Delsarte–Yudin bounds for 47 axes on ℝP³ with the dome-shaped repulsion max(0, 1 − (r/0.8)²)²

N = 47 undirected axes in ℝ⁴ act as classical particles. Two at an angle θ have the distance r = sin θ. (As unit quaternions they are orientations of a rigid body, and θ is half the rotation angle.) The energy E sums max(0, 1 − (r/0.8)²)² over all 1081 pairs, and E₀ is its minimum. Particles may coincide.

Bounds are rounded outwards (lower ones down, upper ones up). Gaps and the slack on the trial come from the printed bounds, and shares of the slack are rounded so that they add up.

Write max(0, 1 − (r/0.8)²)² as f(t), with t = cos²θ. The zonal polynomials of ℝP³ are P₁ = (4t − 1)/3, P₂ = (16t² − 12t + 1)/5, P₃ = (64t³ − 80t² + 24t − 1)/7, P₄ = (256t⁴ − 448t³ + 240t² − 40t + 1)/9, P₅ = (1024t⁵ − 2304t⁴ + 1792t³ − 560t² + 60t − 1)/11, … By the addition theorem, each structure factor S_k = 1 + (2/47) Σ_pairs P_k(t) is a sum of squares. For h = Σ c_k P_k,
E = 1104.5 c₀ − 23.5 h(1) + Σ_pairs (f − h) + 23.5 Σ_(k≥1) c_k S_k,
so E₀ ≥ 1104.5 c₀ − 23.5 h(1) if h ≤ f and c₁, c₂, … ≥ 0. Numerically f = 0.0566 + 0.357 P₁ + 0.450 P₂ + 0.189 P₃ − 0.0431 P₄ − 0.0330 P₅ + 0.0286 P₆ + … The negative P₄ term rules out h = f.

Linear programs find h, and interval arithmetic proves h ≤ f. The dual optimum (uncertified) gives a particle w partners at each contact point t, and its first negative S_k shows the least degree worth trying next. Up to degree 1 nothing beats h = 0 noticeably.
degree | t (w) with w ≥ 0.01 | f(t) | lower bound | next S_k ≤ −0.002 (k ≤ 20) | seconds
2 | 0 (22.3), 0.453 (23.7) | 0, 0.021 | 11.8 | S₃ = −4.2 | 0.03
3 | 0.033 (24.1), 0.427 (20.9), 1 (1.1) | 0, 0.011, 1 | 30.00 | S₆ = −1.4 | 0.03
6 | 0 (11.1), 0.055 (12.1), 0.413 (21.7), 1 (1.1) | 0, 0, 0.007, 1 | 30.36 | – | 0.04

The best of 300 descents puts the particles on 24 sites, to within r = 0.02: 1 site holding 3, 21 sites holding 2 and 2 sites holding 1. Between sites t runs from 0 to 0.666. Its S_k start 0.0090, 0.025, 0.011, 5.1, 1.5, 0.77. Its verified energy gives 30.36 ≤ E₀ ≤ 32.39. Random positions average 61.22, so the correlation energy (the amount that the upper bound saves) is 28.83. Relative to the correlation energy, the gap is 71% at degree 2, 8.3% at 3 and 7.0% at 6.

A short certificate is exactly
h = 0.0486 + 0.319 P₁ + 0.422 P₂ + 0.196 P₃ + 0.014 P₆,
with h ≤ f proved on 9 subintervals. It has h(1) = 0.9996 against f(1) = 1, so E₀ ≥ 30.18. Its slack on the trial is 2.21. From unrounded values, the S_k supply 28.1% of that, including S₁ (3.1%), S₂ (11.1%), S₃ (2.3%) and S₆ (11.6%). The table shares out the rest, assigning the trial's pairs to the nearest local minimum of f − h.
t | P₁, P₂, P₃, P₆ | f | h | pairs | share of slack
0 | −0.333, 0.2, −0.143, 0.077 | 0 | −0.0003 | 400 | 5.0%
0.056 | −0.259, 0.076, 0.015, −0.079 | 0 | −0.0002 | 165 | 8.4%
0.413 | 0.217, −0.245, −0.032, −0.094 | 0.0069 | 0.0068 | 492 | 58.1%
1 | 1, 1, 1, 1 | 1.0000 | 0.9996 | 24 | 0.4%

The same h gives E₀ ≥ 0.0243N² − 0.4998N for every N.
N | lower | trial's sites × occupancy | upper
45 | 26.71 | 22×2 + 1×1 | 28.42
46 | 28.42 | 22×2 + 2×1 | 30.35
47 | 30.18 | 1×3 + 21×2 + 2×1 | 32.39
48 | 31.99 | 24×2 | 34.02
49 | 33.85 | 1×3 + 23×2 | 36.38

Must particles come close? If all pairs have r ≥ r₀, h ≤ f is only needed there, and degree 20 gives E ≥ 30.64 for r₀ = 0.1, E ≥ 31.96 for r₀ = 0.2 and E ≥ 32.96 for r₀ = 0.3. The last exceeds the upper bound, so every ground state has a pair with r < 0.3.